The ground-state spin of spins 1 on a tetrakis hexahedron

All 14 sites have spin s = 1. H = Σ J Sᵢ·Sⱼ over 36 bonds:
J = 1 on the path 1–2–…–14, 1–4, 1–6, 1–7, 2–4, 2–7, 2–12, 2–13, 3–10, 3–12, 4–6, 4–10, 5–9, 5–10, 6–8, 6–9, 7–13, 7–14, 8–14, 9–11, 9–14, 10–12, 11–14, 12–14
Without diagonalizing, which total spin from 0 to 14 has the least energy E(S)? M is the total Sᶻ.

Bounds are rounded outwards (lower ones down, upper ones up). Differences and the percentage come from the printed bounds.

Lieb–Mattis fails on the loop 1–2–4–1, with its 3 antiferromagnetic bonds. A best collinear state turns 4, 7, 9, 12 down and frustrates 12 bonds, for an energy −36 + 2×12 = −12 and |M| = 6. Others tie with it at |M| = 0, 2 and 4.

S(A) sums the spins on the sites A, and a ⊗ b → c gives the sizes of two spins and of their sum. In a coupled state Sᵢ acts as gᵢS(A) (projection theorem), with g = 1 at first. Joining A to B adds the energy K times the product S(A)·S(B), where K = Σ J gᵢgⱼ over the bonds between them:
  Align S(1,3,5,8,11,13) to 6: g = 1/6.
  Align S(2,6,10,14) to 4: g = 1/4.
  Align S(4,7,9,12) to 4: g = 1/4.
  S(2,6,10,14) with S(4,7,9,12), 4 ⊗ 4 → 4: product (20 − 20 − 20)/2 = −10, K = 12×1×(1/4)×(1/4) = 0.75, energy −7.5; g scales by 1/2 and 1/2.
  S(1,3,5,8,11,13) with S(2,4,6,7,9,10,12,14), 6 ⊗ 4 → 2: product (6 − 42 − 20)/2 = −28, K = 24×1×(1/8)×(1/6) = 0.5, energy −14.
So min E ≤ −7.5 − 14 = −21.5, with S = 2. A matrix-product state certifies E(1) ≤ −23.221. Any sector with a lower bound above that is out.

Split H − 6M into solvable pieces and their symmetry images, whose minima add up to a lower bound. M′ is a piece's own M:
  0.25 S(1,2,4)² − M′ is least at spin 1: 0.25×2 − 1×1 = −0.5 [24 images]
Bonds in several pieces get their full J: 2×0.5 = 1 on 1–2, 2–4 (and bonds equivalent by symmetry). The pieces' fields total 4×1 = 4 on 1, 3, 5, 8, 11, 13; 6×1 = 6 on 2, 4, 6, 7, 9, 10, 12, 14. The field missing on single spins costs at most 6×2×1 = 12. Subtract the squares' s(s+1) terms, 36. The sum is −24×0.5 − 12 − 36 = −60, so at M = S, E(S) ≥ −60 + 6S. That reaches −23.221 at S ≈ 6.13, and excludes S ≥ 7.

A moment bound minimizes ⟨H⟩ requiring only ⟨O†O⟩ ≥ 0 for spin polynomials O of a given degree (at degree 3, scalars and vectors on connected sites), and that S² acts as S(S+1) in the moments used. Optimality adds two facts about a sector's lowest state: ⟨[H, Sᵢ·Sⱼ×Sₖ]⟩ = 0, and ⟨[O, [H, O]]⟩ ≥ 0 for O = Σ c Sᵢ·Sⱼ. Certified bounds on E(S) (costs are for S = 1), with a dash where one wasn't run:
S | multiplets | degree 1 (7 moments, <0.1 s) ≥ | degree 2 (145, 0.1 s) ≥ | + optimality (145, 0.2 s) ≥ | + degree 3 (1372, 4 s) ≥ | trial ≤
0 | 30,537 | −33.001 | −23.211 | −23.119 | −22.760 | −22.569
1 | 83,097 | −35.251 | −23.918 | −23.817 | −23.424 | −23.221
2 | 113,841 | −35.947 | −23.911 | −23.799 | −23.386 | −23.188
3 | 118,482 | −35.849 | −23.171 | – | – | –
4 | 102,102 | −34.987 | −21.691 | – | – | –
5 | 75,075 | −33.369 | −19.456 | – | – | –
6 | 47,619 | −30.998 | −16.388 | – | – | –
The spins not listed are already excluded.

Degree 1 removes none; degree 2 removes S = 0 and 3 to 6; optimality removes none; degree 3 removes none. E(1) is enclosed to 0.203 (0.87% of 23.221). The bounds don't decide between S = 1 and 2. The trial energy for S = 2 is 0.033 above that for 1, and E(2) is enclosed to 0.198.

Uncertified mean ⟨Sᶻᵢ⟩ at M = S = 1 in the last relaxation (trial state in brackets): 0.54 (0.54) on {1,3,5,8,11,13}, −0.28 (−0.28) on {2,4,6,7,9,10,12,14}.